The ground-state spin of Mn₁₅ as a triangle between two hexagons

Sites 1…12 are Mn³⁺ (s = 2); sites 13, 14, 15 are Mn²⁺ (s = 5/2). H = Σ J Sᵢ·Sⱼ over 24 bonds (model values, cm⁻¹):
J = 20 on 1–6, 2–3, 4–5, 7–12, 8–9, 10–11
J = 6 on 1–3, 1–5, 3–5, 7–9, 7–11, 9–11
J = 4 on 1–2, 2–13, 3–4, 4–14, 5–6, 6–15, 7–8, 8–13, 9–10, 10–14, 11–12, 12–15
Without diagonalizing, which total spin from 1/2 to 63/2 has the least energy E(S)? M is the total Sᶻ.

Bounds are rounded outwards (lower ones down, upper ones up). Differences and the percentage come from the printed bounds.

Lieb–Mattis fails on the loop 1–2–3–1, with its 3 antiferromagnetic bonds. A best collinear state turns 3, 4, 6, 9, 10, 12, 13 down and frustrates 1–2, 1–5, 3–4, 7–8, 7–11, 9–10, for an energy −840 + 2×112 = −616 and |M| = 5/2. A matrix-product state certifies E(1/2) ≤ −806.38. Any sector with a lower bound above that is out.

Split H − 36M into solvable pieces, whose minima add up to a lower bound. S(A) sums the spins on the sites A, and a ⊗ b → c gives the sizes of two spins and of their sum. M′ is a piece's own M:
  16 S₁·S₆ − 16M′ is least at 2 ⊗ 2 → 0: 16×(−6) − 16×0 = −96; likewise S₂·S₃, S₄·S₅, S₇·S₁₂, S₈·S₉ and S₁₀·S₁₁
  4 S₂·S₁₃ − 12M′ is least at 2 ⊗ 5/2 → 5/2: 4×(−3) − 12×(5/2) = −42; likewise S₄·S₁₄, S₆·S₁₅, S₈·S₁₃, S₁₀·S₁₄ and S₁₂·S₁₅
  2 S(1,2,3)² − 8M′ is least at spin 1: 2×2 − 8×1 = −4; likewise S(1,5,6)², S(3,4,5)², S(7,8,9)², S(7,11,12)² and S(9,10,11)²
  S(1,3,5)² − 4M′ is least at spin 1: 2 − 4×1 = −2; likewise S(7,9,11)²
Bonds in several pieces get their full J: 4 + 2 = 6 on 1–3; 16 + 4 = 20 on 1–6 (and bonds equivalent by symmetry). The pieces' fields total 16 + 2×8 + 4 = 36 on 1, 3, 5, 7, 9, 11; 16 + 12 + 8 = 36 on 2, 4, 6, 8, 10, 12; 2×12 = 24 on 13, 14, 15. The field missing on single spins costs at most 3×12×(5/2) = 90. Subtract the squares' s(s+1) terms, 252. The sum is −6×96 − 6×42 − 6×4 − 2×2 − 90 − 252 = −1198, so at M = S, E(S) ≥ −1198 + 36S. That reaches −806.38 at S ≈ 10.88, and excludes S ≥ 23/2.

A moment bound minimizes ⟨H⟩ requiring only ⟨O†O⟩ ≥ 0 for spin polynomials O of a given degree (at degree 3, scalars and vectors on connected sites), and that S² acts as S(S+1) in the moments used. Optimality adds two facts about a sector's lowest state: ⟨[H, Sᵢ·Sⱼ×Sₖ]⟩ = 0, and ⟨[O, [H, O]]⟩ ≥ 0 for O = Σ c Sᵢ·Sⱼ. Certified bounds on E(S) (costs are for S = 1/2), with a dash where one wasn't run:
S | multiplets | degree 1 (19 moments, <0.1 s) ≥ | degree 2 (962, 4 s) ≥ | + optimality (962, 6 s) ≥ | + degree 3 (3244, 29 s) ≥ | trial ≤
1/2 | 1.0×10⁸ | −941.31 | −812.27 | −811.64 | −807.79 | −806.38
3/2 | 2.0×10⁸ | −939.37 | −811.42 | −810.82 | −806.86 | −804.95
5/2 | 2.8×10⁸ | −936.01 | −809.86 | −809.28 | −805.17 | –
7/2 | 3.4×10⁸ | −931.06 | −807.48 | −806.89 | −802.62 | –
9/2 | 3.7×10⁸ | −924.22 | −804.03 | – | – | –
11/2 | 3.8×10⁸ | −915.16 | −799.08 | – | – | –
13/2 | 3.7×10⁸ | −903.46 | −791.90 | – | – | –
15/2 | 3.4×10⁸ | −888.81 | −780.87 | – | – | –
17/2 | 3.0×10⁸ | −871.05 | −760.81 | – | – | –
19/2 | 2.5×10⁸ | −850.20 | −736.28 | – | – | –
21/2 | 2.0×10⁸ | −826.31 | −707.97 | – | – | –
The spins not listed are already excluded.

Degree 1 removes none; degree 2 removes S = 9/2 to 21/2; optimality removes none; degree 3 removes S = 5/2 and 7/2. E(1/2) is enclosed to 1.41 cm⁻¹ (0.17% of 806.38). The bounds don't decide between S = 1/2 and 3/2. The trial energy for S = 3/2 is 1.43 cm⁻¹ above that for 1/2, and E(3/2) is enclosed to 1.91. The collinear 5/2 is ruled out.

Uncertified, symmetrized ⟨Sᵢ·Sⱼ⟩ at S = 1/2 in the last relaxation (trial state in brackets), for one bond of each symmetry class: 1.03 (1.04) on 1–2, −1.62 (−1.59) on 1–3, −5.51 (−5.51) on 1–6, −4.72 (−4.72) on 2–13.